Delsarte–Yudin and Cohn–Woo three-point bounds for 28 axes on ℝP⁷ with the Gaussian core exp(−6r²)

N = 28 undirected axes in ℝ⁸ act as classical particles. Two at an angle θ have the distance r = sin θ. The energy E sums exp(−6r²) over all 378 pairs, and E₀ is its minimum.

Bounds are rounded outwards (lower ones down, upper ones up). The percentages that pairs and triples leave or close come from the printed bounds.

With t = cos²θ, a pair has f(t) = exp(6t − 6). The zonal polynomials of ℝP⁷ are P₁ = (8t − 1)/7, P₂ = (40t² − 20t + 1)/21, P₃ = (896t³ − 840t² + 180t − 5)/231, P₄ = (3840t⁴ − 5376t³ + 2240t² − 280t + 5)/429, … By the addition theorem, each structure factor S_k = 1 + (1/14) Σ_pairs P_k(t) is a sum of squares. For h = Σ c_k P_k,
E = 392 c₀ − 14 h(1) + Σ_pairs (f − h) + 14 Σ_(k≥1) c_k S_k,
so E₀ ≥ 392 c₀ − 14 h(1) if h ≤ f and c₁, c₂, … ≥ 0.

Where should h touch f? The uniform moments are ⟨t^j⟩ = 1/8, 3/80, … If S₁ to S_m vanished, a particle's 27 partners would have Σ t^j = 28⟨t^j⟩ − 1 = 5/2, 1/20, … up to j = m. Rule m, the Gauss or Radau quadrature for these sums, puts w partners at each root t of a polynomial. As f's derivatives are nonnegative, its Hermite interpolant there is an h ≤ f. Each has c_k ≥ 0, and proves E₀ ≥ 14 Σ w f. The last column is the rule's own 1 + Σ w P_(m+1)(t), which no real configuration can make negative. All entries are calculated from the unrounded t and w.
m | polynomial | t (w) | f(t) | lower bound | S_(m+1)
1 | 54t − 5 | 0.093 (27) | 0.004320 | 1.6330 | 0.35
At m = 2 the rule needs w = −98 at t = 0. Rule 1 has S₃ = 1.6, S₄ = 0.64, S₅ = 1.2, S₆ = 0.98, S₇ = 0.95, and nothing negative up to k = 12, so by duality those degrees add nothing.

The tangent at t = 0.1 is, to 6 decimals,
h = 0.004517 + 0.027099(t − 0.1)
= 0.001807 + 0.027099t
= 0.005194 + 0.023712 P₁.
Here f − h = (t − 0.1)² f⁽²⁾(ξ)/2 ≥ 0, h(1) = 0.028906 and E₀ ≥ 1.631.

Rule 1 needs equiangular axes with Σ_z (x·z)(z·y) = (7/2) x·y. Among the 26 triangles on a pair, positive minus negative products of cosines would number (3/2)/√t = 4.9295, so 15.4648 would be positive, which isn't an integer. About one particle, each of its partners would see others at azimuthal cosines 0.233 (×15.465), −0.437 (×10.535), so (from the unrounded values) their structure factors on S⁶ would start 0, 0, 0.47, 0.3, 1.79, 1.55.

For three distinct particles x, y, z let u = x·y, v = x·z, p = y·z − uv and q = (1 − u²)(1 − v²). The zonal polynomials of the azimuths about x become Q₀ = 1, Q₁ = p, Q₂ = (7p² − q)/6, Q₃ = (3p³ − pq)/2, Q₄ = (33p⁴ − 18p²q + q²)/16, Q₅ = (143p⁵ − 110p³q + 15pq²)/48, … Averaged over triples, for i, j of the parity of k, M_k[i, j] = 26⟨u^i v^j Q_k⟩ + ⟨u^(i+j) (1 − u²)^k⟩ is positive semidefinite, by the same addition theorem, and the Gram determinant requires q ≥ p². A semidefinite program adds this up to total degree D, and interval arithmetic verifies its bound (D = 20 lost precision and is left out).
D | moments | nearest shells t (w) with w > 0.06, uncertified | lower bound | seconds
8 | 14 | 0.09 (27) | no gain | 0.2
12 | 33 | 0.09 (27) | no gain | 0.3
16 | 63 | 0.09 (27) | no gain | 1.3

The best of 1000 numerical descents has, numerically, 5 kinds of site (8 + 8 + 6 + 4 + 2), with t from 0.017 to 0.168. Its verified energy gives 1.6330 ≤ E₀ ≤ 1.6631. Pairs alone leave 1.8% of the upper bound. Triples close 0% of that at D = 8, 0% at D = 12 and 0% at D = 16, leaving 1.8%.